Effective mass along ∇x from the ground state's density, in a hexagonal lattice with plane group p3

In the infinite continuum, H = −∇² + (∇²√ρ)/√ρ has ground state √ρ, where

ρ = 1 − 0.2 C₁ − 0.06 C₂ + 0.15 C₃
C₁ = sin x − sin y − sin(x − y)
C₂ = sin(2x − y) − sin(x − 2y) − sin(x + y)
C₃ = sin 2x − sin 2y − sin(2x − 2y)

The coordinates are the phases of the reciprocal basis vectors, in which ∇² = ∂x² + ∂x∂y + ∂y². For small k along ∇x the lowest band is φ|k|². Bound φ = m/m*, which is also a mean-field condensate's superfluid fraction at this density.

Bounds are rounded outwards (lower ones down, upper ones up). Percentages come from the printed numbers.

For periodic u, the state √ρ exp(iκ(x + u)) has energy κ²J, where J = ⟨ρ|∇(x + u)|²⟩ is a mean over the cell. The best u is exact to order κ², so φ = min J. Subdividing the cell proves 0.09 ≤ ρ ≤ 1.91, so φ ≥ 0.09. By Cauchy–Schwarz, any conserved current also gives a lower bound. A uniform one gives φ ≥ 1/⟨1/ρ⟩ ≥ 0.82. At fixed x, ρ averages to 1 − 0.2 sin x + 0.15 sin 2x, so the best u(x) gives the harmonic mean of that, φ ≤ 0.968.

Any u has a residual r = ∇·ρ∇(x + u), and correcting it would lower J by exactly ⟨r (−∇·ρ∇)⁻¹ r⟩. Replacing ρ there by its extremes puts the minimum between J − R/0.09 and J − R/1.91, where R = ⟨r (−∇²)⁻¹ r⟩. These 31 waves are needed, with −∇²f = tf:

wave | t | mean square
f₁ = cos x | 1 | 1/2
f₂ = cos(x − y) | 1 | 1/2
f₃ = cos y | 1 | 1/2
f₄ = cos(2x − y) | 3 | 1/2
f₅ = cos(x + y) | 3 | 1/2
f₆ = cos 2x | 4 | 1/2
f₇ = cos(2x − 2y) | 4 | 1/2
f₈ = cos 2y | 4 | 1/2
f₉ = sin x | 1 | 1/2
f₁₀ = sin(x − y) | 1 | 1/2
f₁₁ = sin y | 1 | 1/2
f₁₂ = sin(2x − y) | 3 | 1/2
f₁₃ = sin(x + y) | 3 | 1/2
f₁₄ = sin(x − 2y) | 3 | 1/2
f₁₅ = sin 2x | 4 | 1/2
f₁₆ = sin(2x − 2y) | 4 | 1/2
f₁₇ = sin 2y | 4 | 1/2
f₁₈ = sin(3x − y) | 7 | 1/2
f₁₉ = sin(3x − 2y) | 7 | 1/2
f₂₀ = sin(2x + y) | 7 | 1/2
f₂₁ = sin(2x − 3y) | 7 | 1/2
f₂₂ = sin(x + 2y) | 7 | 1/2
f₂₃ = sin(x − 3y) | 7 | 1/2
f₂₄ = sin 3x | 9 | 1/2
f₂₅ = sin(3x − 3y) | 9 | 1/2
f₂₆ = sin 3y | 9 | 1/2
f₂₇ = sin(4x − 2y) | 12 | 1/2
f₂₈ = sin(2x + 2y) | 12 | 1/2
f₂₉ = sin(4x − y) | 13 | 1/2
f₃₀ = sin(3x + y) | 13 | 1/2
f₃₁ = sin 4x | 16 | 1/2

∇x·∇C₁ = f₁ − 0.5 f₂ − 0.5 f₃, ∇x·∇C₂ = 1.5 f₄ − 1.5 f₅ and ∇x·∇C₃ = 2 f₆ − f₇ − f₈. So u = 0 has r = −0.2 f₁ + 0.1 f₂ + 0.1 f₃ − 0.09 f₄ + 0.09 f₅ + 0.3 f₆ − 0.15 f₇ − 0.15 f₈ and R = 0.2²×(1/2)/1 + 0.1²×(1/2)/1 + 0.1²×(1/2)/1 + 0.09²×(1/2)/3 + 0.09²×(1/2)/3 + 0.3²×(1/2)/4 + 0.15²×(1/2)/4 + 0.15²×(1/2)/4 ≈ 0.04958, giving 0.449 ≤ φ ≤ 0.975, which gains nothing from below. Next vary u in f₁, f₂, f₃ and f₆.

−∇·(C₁∇f₁) = (1/4) f₁₀ + (1/4) f₁₁ − (3/4) f₁₂ − (3/4) f₁₃ + f₁₅
−∇·(C₂∇f₁) = −(1/4) f₁₀ + (1/4) f₁₁ − (1/2) f₁₆ + (1/2) f₁₇ + (5/4) f₁₈ − (5/4) f₂₀
−∇·(C₃∇f₁) = −(1/2) f₉ − f₁₉ − f₂₂ + (3/2) f₂₄
−∇·(C₁∇f₂) = −(1/4) f₉ + (1/4) f₁₁ + (3/4) f₁₂ + (3/4) f₁₄ − f₁₆
−∇·(C₂∇f₂) = −(1/4) f₉ − (1/4) f₁₁ − (1/2) f₁₅ − (1/2) f₁₇ + (5/4) f₁₉ − (5/4) f₂₁
−∇·(C₃∇f₂) = (1/2) f₁₀ + f₁₈ + f₂₃ − (3/2) f₂₅
−∇·(C₁∇f₃) = −(1/4) f₉ + (1/4) f₁₀ + (3/4) f₁₃ − (3/4) f₁₄ − f₁₇
−∇·(C₂∇f₃) = (1/4) f₉ + (1/4) f₁₀ + (1/2) f₁₅ + (1/2) f₁₆ − (5/4) f₂₂ − (5/4) f₂₃
−∇·(C₃∇f₃) = (1/2) f₁₁ + f₂₀ − f₂₁ − (3/2) f₂₆
−∇·(C₁∇f₆) = −f₉ + (3/2) f₁₂ + (3/2) f₁₃ − (5/2) f₁₈ − (5/2) f₂₀ + 3 f₂₄
−∇·(C₂∇f₆) = (1/2) f₁₀ − (1/2) f₁₁ − 2 f₁₉ + 2 f₂₂ + (7/2) f₂₉ − (7/2) f₃₀
−∇·(C₃∇f₆) = f₁₆ + f₁₇ − 3 f₂₇ − 3 f₂₈ + 4 f₃₁

With coefficients c₁, c₂, c₃ and c₆, J = 1 + 0.2 c₁ − 0.1 c₂ − 0.1 c₃ − 0.3 c₆ + 0.5 c₁² + 0.5 c₂² + 0.5 c₃² + 2 c₆². Near its minimum, u = −0.2 f₁ + 0.1 f₂ + 0.1 f₃ + 0.07 f₆ has J ≈ 0.959 and
r = −0.09 f₄ + 0.09 f₅ + 0.02 f₆ − 0.15 f₇ − 0.15 f₈ − 0.039 f₉ − 0.0059 f₁₀ − 0.0191 f₁₁ + 0.066 f₁₂ + 0.066 f₁₃ − 0.04 f₁₅ − 0.0215 f₁₆ − 0.0395 f₁₇ − 0.065 f₁₈ − 0.0309 f₁₉ − 0.035 f₂₀ + 0.0075 f₂₁ − 0.0291 f₂₂ − 0.0225 f₂₃ + 0.087 f₂₄ + 0.0225 f₂₅ + 0.0225 f₂₆ + 0.0315 f₂₇ + 0.0315 f₂₈ + 0.0147 f₂₉ − 0.0147 f₃₀ − 0.042 f₃₁.
Then R ≈ 0.0124 (its largest parts being 23% from f₇, 23% from f₈ and 11% from f₄), so 0.82 ≤ φ ≤ 0.96. The best u has the symmetry of ∇x·∇ρ, and all such waves up to a cutoff give:

symmetrized waves in u | J ≤ | φ ≥ | φ ≤ | width/(1 − φ) | time
18 with t ≤ 4 | 0.947 | 0.917 | 0.945 | 48% | 1 ms
42 with t ≤ 12 | 0.9433 | 0.9344 | 0.9429 | 15% | 5 ms
96 with t ≤ 27 | 0.9421 | 0.9408 | 0.9420 | 2.1% | 3 ms
222 with t ≤ 61 | 0.941830 | 0.941736 | 0.941826 | 0.15% | 8 ms
378 with t ≤ 103 | 0.9418117 | 0.9418015 | 0.9418112 | 0.017% | 21 ms

So 1.061783 ≤ m*/m ≤ 1.061795. Second order in ρ − 1 gives 1 − 0.04958, which is provably too high, by about 15% of 1 − φ.

Changing the modulation gives:

ρ | second order | certified φ
1 − 0.1 C₁ − 0.03 C₂ + 0.075 C₃ | 0.9876 | [0.9872, 0.9873]
1 − 0.06 C₂ + 0.15 C₃ | 0.9804 | [0.9799, 0.9800]
1 − 0.2 C₁ + 0.15 C₃ | 0.9531 | [0.9449, 0.9450]
1 − 0.2 C₁ − 0.06 C₂ | 0.9673 | [0.9658, 0.9659]